Thermal correlation of the spin-½ XY antiferromagnet on the sawtooth chain at T = 6

The infinite sawtooth chain has sites A and B in each cell (x). With a bare letter meaning cell 0, the bonds of type 1 are the translates of A–B and A–B(−1); those of type 2 are the translates of A–A(1). Each site has Pauli matrices X, Y, Z, and H is the sum of XᵢXⱼ + YᵢYⱼ over bonds of type 1 and (1/2) XᵢXⱼ + (1/2) YᵢYⱼ over bonds of type 2. Bound ⟨X₁X₂⟩, where spin 1 is on A and spin 2 is on B, in any equilibrium state at temperature T = 6 that has all of H's symmetries.

Bounds are rounded outwards (lower ones down, upper ones up), unless marked "about". Gaps come from the printed numbers.

In equilibrium no local operator a can lower the free energy, which gives the energy–entropy balance ⟨a†[H,a]⟩/T ≥ ⟨a†a⟩ ln(⟨a†a⟩/⟨aa†⟩). The right side is convex, and so at least its tangent (1 + t)⟨a†a⟩ − c⟨aa†⟩ whenever c ≥ eᵗ.

Number the nearby sites 3 = B(−1), 4 = A(1), 5 = A(−1). Then [H, X₁] = −2iZ₁Y₂ − 2iZ₁Y₃ − iZ₁Y₄ − iZ₁Y₅ and [H, Z₁] = −2iY₁X₂ + 2iX₁Y₂ − 2iY₁X₃ + 2iX₁Y₃ − iY₁X₄ − iY₁X₅ + iX₁Y₄ + iX₁Y₅, and so on. Symmetry, with complex conjugation, reduces the averages needed below to m₁ = ⟨X₁X₂⟩, m₂ = ⟨Z₁Z₂⟩, m₃ = ⟨X₂X₃⟩ and m₄ = ⟨X₂X₅⟩. Each inequality is scaled to whole numbers.

For a lower bound:
a = X₂ − X₁ − iY₁Z₂ has ⟨a†a⟩ = 3 − 4m₁ − 2m₂, ⟨aa†⟩ = 3 + 2m₂ and ⟨a†[H,a]⟩ = 4 − 20m₁ − 4m₂, and with t = 1/4, c = 9/7 gives 13 + 28m₁ + 74m₂ ≥ 0.
a = Z₂ − iX₁Y₂ + iY₁X₂ − Z₁ has ⟨a†a⟩ = 4 − 8m₁ − 4m₂, ⟨aa†⟩ = 4 + 8m₁ − 4m₂ and ⟨a†[H,a]⟩ = 16 − 44m₁ − 16m₂ + 8m₃ + 4m₄, and with t = 1, c = 11/4 gives 17 + 92m₁ − 17m₂ + 4m₃ + 2m₄ ≥ 0.
Added with weights 2, 9, these make 179 + 884m₁ − 5m₂ + 36m₃ + 18m₄ ≥ 0. As no m exceeds 1 in size, m₁ ≥ −7/26, about −0.269.

For an upper bound:
a = Z₂ has ⟨a†a⟩ = 1, ⟨aa†⟩ = 1 and ⟨a†[H,a]⟩ = −8m₁, and with t = 0, c = 1 gives −m₁ ≥ 0.
So m₁ ≤ 0.

Imposing this for every a on k connected sites, at 12 equally spaced t up to ±0.6875, with stationarity and positive density matrices on k + 1 sites, is a semidefinite program. Gaps are relative to the size of a 14-site cluster's uncertified −0.15.
k | shapes of k sites | unknown averages | m₁ ≥ | m₁ ≤ | gap | time
1 | 2 | 4 | −1.000 | 0.002 | 668% | 0.4 s
2 | 2 | 10 | −0.216 | −0.099 | 78% | 0.3 s
3 | 4 | 67 | −0.177 | −0.125 | 35% | 3 s

At k = 3, the range is [−0.658, 0.664] without the balance inequalities, [−0.278, −0.125] with only the negative t, [−0.177, −0.106] with only the positive t, and [−0.179, −0.124] with four t up to ±0.5625. Leaving out stationarity changes neither end by as much as 0.001. At other temperatures, with the t spaced to suit, it is [−0.043, −0.038] at T = 24, [−0.086, −0.072] at T = 12, [−0.342, −0.187] at T = 3 and [−0.535, −0.246] at T = 3/2.